Certifying the spin gap of an 11-site piece of the triangular lattice in the Hubbard model

The sites, with one orbital each, lie on a triangular grid:

 1   2   3   4
   5       6   7   8
     9  10      11

The 15 nearest-neighbour bonds are 1–2–3–4, 6–7–8, 9–10, 1–5, 2–5, 3–6, 4–6, 4–7, 5–9, 6–10, 7–11 and 8–11. The Hamiltonian is H = −t Σ hᵢⱼ + U Σ nᵢ↑nᵢ↓, where hᵢⱼ = Σσ (c†ᵢσ cⱼσ + h.c.) hops along a bond. Here t = 1 and U = 2, so energies are in units of t.

For 10 electrons in this finite lattice model, E(S) is the lowest energy with total spin S. Which spin lies lowest, and by how much?

Bounds are rounded outwards (lower ones down, upper ones up). Gaps and ratios come from the rounded numbers.

The one-electron levels are −3.018, −2.269, −1.525, −1.182, 0.231, 0.355, 1, 1.192, 1.376, 1.648 and 2.193, so 10 free electrons close a shell below a gap of 0.124. Site by site, the frontier orbitals are (0.24, −0.35, −0.46, 0.43, 0.29, 0.03, 0.33, −0.27, 0.04, −0.30, −0.27) at 0.231 and (0.52, 0.04, −0.31, −0.27, −0.22, 0.34, 0.07, −0.05, −0.48, 0.39, −0.05) at 0.355. The table has the first four of the six possible spins.

S | multiplets | free electrons | E(S) ≤ (Lanczos vector)
0 | 60,984 | −15.53 | −11.660
1 | 98,010 | −15.40 | −11.571
2 | 45,375 | −13.22 | −9.939
3 | 8,470 | −10.50 | −8.118

The trial states suggest Δ = E(1) − E(0) ≈ 0.089, but a positive lower bound on Δ needs a lower bound on E(1) above −11.660. We minimize ⟨H⟩ over moments for which ⟨A†B⟩ is a positive semidefinite matrix, and verify the dual solution in interval arithmetic. The sector enters as ⟨A†Z⟩ = 0 for Z = Σnᵢ − 10 and the total Sᶻ − S and S⁺, which annihilate a multiplet's top state. Moments are averaged over the symmetry (8↔11). Rung 0 draws A and B from 1, cᵢσ, nᵢ, nᵢ↑nᵢ↓, cᵢ↑cᵢ↓ and the spins Sᵢ, and each later rung adds a family, all together with adjoints, spin-rotated images and i ↔ j.

rung | added | moments | seconds | E(0) ≥ | E(1) ≥ | Δ ≥ | Δ ≤
0 | – | 341 and 625 | 0.3 | −15.500 | −15.341 | −3.681 | 3.929
1 | nᵢ↓cᵢ↑ on the 11 sites | 478 and 899 | 0.4 | −12.446 | −12.037 | −0.377 | 0.875
2 | Sᶻᵢcⱼ↑ + S⁻ᵢcⱼ↓ on the 15 bonds | 1213 and 2445 | 6.0 | −11.936 | −11.753 | −0.093 | 0.365

No rung proves Δ > 0: the last leaves 0.182 between the bounds on E(1), which is 2.0 times the expected gap. The differences of each rung's two lower bounds, 0.409 and 0.183 from rung 1 on, are only estimates. At rung 1, a rotation-invariant mixture with only ⟨S²⟩ ≥ 2 has 478 moments and gives E(1) ≥ −12.446, a loss of 0.409. Keeping Sᶻ = 1 but dropping the condition on S⁺ gives −12.037, with no loss at these digits.

Some uncertified moments at rung 2, beside the symmetry-averaged trial states', are:

moment | S = 0, optimum | S = 0, trial | S = 1, optimum | S = 1, trial
⟨Sᶻ₁⟩ | 0.000 | 0.000 | 0.197 | 0.216
⟨Sᶻ₂⟩ | 0.000 | 0.000 | 0.038 | 0.022
⟨Sᶻ₃⟩ | 0.000 | 0.000 | 0.156 | 0.175
⟨Sᶻ₄⟩ | 0.000 | 0.000 | 0.135 | 0.141
⟨Sᶻ₅⟩ | 0.000 | 0.000 | 0.071 | 0.070
⟨Sᶻ₆⟩ | 0.000 | 0.000 | 0.054 | 0.045
⟨Sᶻ₇⟩ | 0.000 | 0.000 | 0.063 | 0.069
⟨Sᶻ₈⟩ | 0.000 | 0.000 | 0.040 | 0.026
⟨h₁₂⟩ | 0.955 | 0.776 | 1.048 | 1.074
⟨h₁₅⟩ | 1.180 | 1.368 | 0.939 | 0.903
⟨h₂₃⟩ | 1.226 | 1.410 | 1.082 | 1.088
⟨h₂₅⟩ | 0.721 | 0.645 | 0.839 | 0.860
⟨h₃₄⟩ | 0.649 | 0.420 | 0.833 | 0.824
⟨h₃₆⟩ | 0.753 | 0.788 | 0.692 | 0.690
⟨h₄₆⟩ | 1.042 | 1.211 | 0.919 | 0.938
⟨h₄₇⟩ | 0.981 | 1.064 | 0.893 | 0.903
electrons per orbital at 0.231 | 1.399 | 1.740 | 1.016 | 0.994
electrons per orbital at 0.355 | 0.585 | 0.235 | 0.952 | 0.988
electrons per orbital at 1.000 | 0.068 | 0.063 | 0.081 | 0.047
electrons per orbital at 1.192 | 0.043 | 0.050 | 0.059 | 0.040

For other values of U the first rungs give these lower bounds on Δ.

U | E(0) ≤ | E(1) ≤ | difference | rung 1 | rung 2
−8 | −44.617 | −40.017 | 4.600 | 2.603 | 3.017
−2 | −20.999 | −20.346 | 0.653 | 0.231 | 0.361
1 | −13.409 | −13.342 | 0.067 | −0.060 | 0.013
4 | −9.118 | −8.934 | 0.184 | −1.056 | −0.310
8 | −6.548 | −6.378 | 0.170 | −1.592 | −0.544
16 | −4.800 | −4.703 | 0.097 | −1.593 | −0.568